A Landau-level droplet of 16 bosons at L = 21 with V₀, V₂ and V₄ repulsion: bounds from smaller clusters

16 bosons in the plane are restricted to one Landau level, with orbitals of angular momentum 0, 1, 2, … and total angular momentum L = 21, which leaves 780 states. A pair of relative angular momentum m (even) has the energy V_m = 1 at m = 0, 0.5 at m = 2, 0.25 at m = 4 and 0 beyond. Bound the least interaction energy E.

Bounds are rounded outwards (lower ones down, upper ones up), the certificate's constant down, and the first term of each S(x) up. Gaps come from the printed numbers.

The energy is Σ V_m n_m, where n_m ≥ 0 is the mean number of pairs with that m, so conditions on the n_m bound it from below. The m of the 120 pairs sum to 16/2 times the part of L that isn't in the centre of mass, so Σ m n_m ≤ 16·21/2 = 168, a mean m ≤ 7/5. The optimum, on the convex hull of V_m, is n₀ = 36 and n₂ = 84, with V₀ = 1 and V₂ = 0.5, so E ≥ 36·1 + 84·0.5 → 78.00.

The guiding-centre structure factor at wave number √x is a mean square. Averaged over directions, that says S(x) = 8 exp(x/2) + Σ n_m L_m(x) ≥ 0, with Laguerre's L_m. With the first term rounded up, that optimum has S(1.5) ≈ 16.94 + 36·1.000 + 84·(−0.875) ≈ −20.6. Imposing it at 19 points up to x = 5 gives 80.06, at n₀ ≈ 44.27, n₂ ≈ 69.02, n₄ ≈ 5.13 and n₆ ≈ 1.57 (rounded afterwards). The rounded certificate is V_m ≥ 0.9016 − 0.158 m + 0.0842 L_m(1.5) + 0.0128 L_m(2) for m = 0, 2, …, 20, so E ≥ 120·0.9016 − 0.158·168 − 0.0842·16.94 − 0.0128·21.75 ≥ 79.94. The unrounded certificate, which isn't printed, proves the stronger 80.06.

Clusters give another bound. Let e_k(M) be the least energy of k particles with angular momentum M. Any k of the 16 have the same energy per pair as the whole, and a mean internal M ≤ 21(k − 1)/15, so the lower convex hull of e_k over all M ≤ 21 bounds that energy. Only M near the mean are listed, but the hull also takes in the others, bounded by diagonalization or by the hull for k − 1.
k = 3, mean M ≤ 14/5: for M = 0 to 7, e₃ ≥ 3, 3, 2.25, 1.875, 1.7812, 1.5468, 1.125, 1.1249. The one internal state at M = 0 has 3 V₀. The one internal state at M = 3 has (3 V₀ + 9 V₂)/4. The hull rests on M = 0 and 3, so E ≥ (120/3)·[(1/15)·3 + (14/15)·1.875] ≥ 78.00.
k = 4, mean M ≤ 21/5: for M = 0 to 9, e₄ ≥ 6, 5.9999, 5, 4.5, 4, 3.9999, 3.3454, 3.0937, 2.683, 2.4776. The hull rests on M = 4 and 8, so E ≥ (120/6)·[(19/20)·4 + (1/20)·2.683] ≥ 78.68.
k = 5, mean M ≤ 28/5: for M = 1 to 10, e₅ ≥ 9.9999, 8.75, 8.125, 7.5, 6.875, 6.5783, 6.1992, 5.6017, 5.2526, 4.8575. The hull rests on M = 5 and 8, so E ≥ (120/10)·[(4/5)·6.875 + (1/5)·5.6017] ≥ 79.44.
k = 6, mean M ≤ 7: for M = 2 to 12, e₆ ≥ 13.5, 12.75, 12, 11.25, 10.5, 10.3422, 9.5589, 9.022, 8.4837, 8.1176, 7.5616. The hull rests on M = 6 and 10, so E ≥ (120/15)·[(3/4)·10.5 + (1/4)·8.4837] ≥ 79.96.
k = 7, mean M ≤ 42/5: for M = 4 to 13, e₇ ≥ 17.5, 16.625, 15.75, 14.875, 14.5311, 13.8513, 13.1247, 12.5534, 11.9673, 11.594. The hull rests on M = 7 and 10, so E ≥ (120/21)·[(8/15)·14.875 + (7/15)·13.1247] ≥ 80.33.
k = 8, mean M ≤ 49/5: for M = 5 to 14, e₈ ≥ 23, 22, 21, 20, 19.705, 18.8155, 18.0283, 17.3235, 16.7537, 16.0104. The hull rests on M = 8 and 12, so E ≥ (120/28)·[(11/20)·20 + (9/20)·17.3235] ≥ 80.55.

From above, the best single configuration, in the orbitals 1¹⁵ 6¹ (exponents are occupations), has n₀, n₂, …, n₁₄ ≈ 54.14, 58.83, 1.17, 5.86, 0, 0, 0, 0 and, from all its unrounded n_m, E ≤ 83.85. Diagonalization gives 49.71, 61.99, 3.00, 5.16, 0.13, 0.0002, 6×10⁻⁷, 0.00 and E ≤ 81.47.
bound | largest matrix | E ≥ | gap/81.47 | time
pairs | 1 | 78.00 | 4.3% | –
pairs and S(x) | 1 | 80.06 | 1.7% | 10 ms
k = 3 | 8 | 78.00 | 4.3% | 10 ms
k = 4 | 23 | 78.68 | 3.4% | 10 ms
k = 5 | 30 | 79.44 | 2.5% | 10 ms
k = 6 | 110 | 79.96 | 1.9% | 40 ms
k = 7 | 436 | 80.33 | 1.4% | 0.2 s
k = 8 | 116 | 80.55 | 1.1% | 30 ms

For L = 18 to 23, the best of these methods, rerun at each L, put E in [84.56, 85.86], [83.22, 84.15], [81.89, 82.70], [80.55, 81.47], [79.21, 80.22], [77.87, 78.80]. So it falls strictly on reaching L = 19, 20, 21, 22 and 23, where the lowest state can't be a centre-of-mass excitation.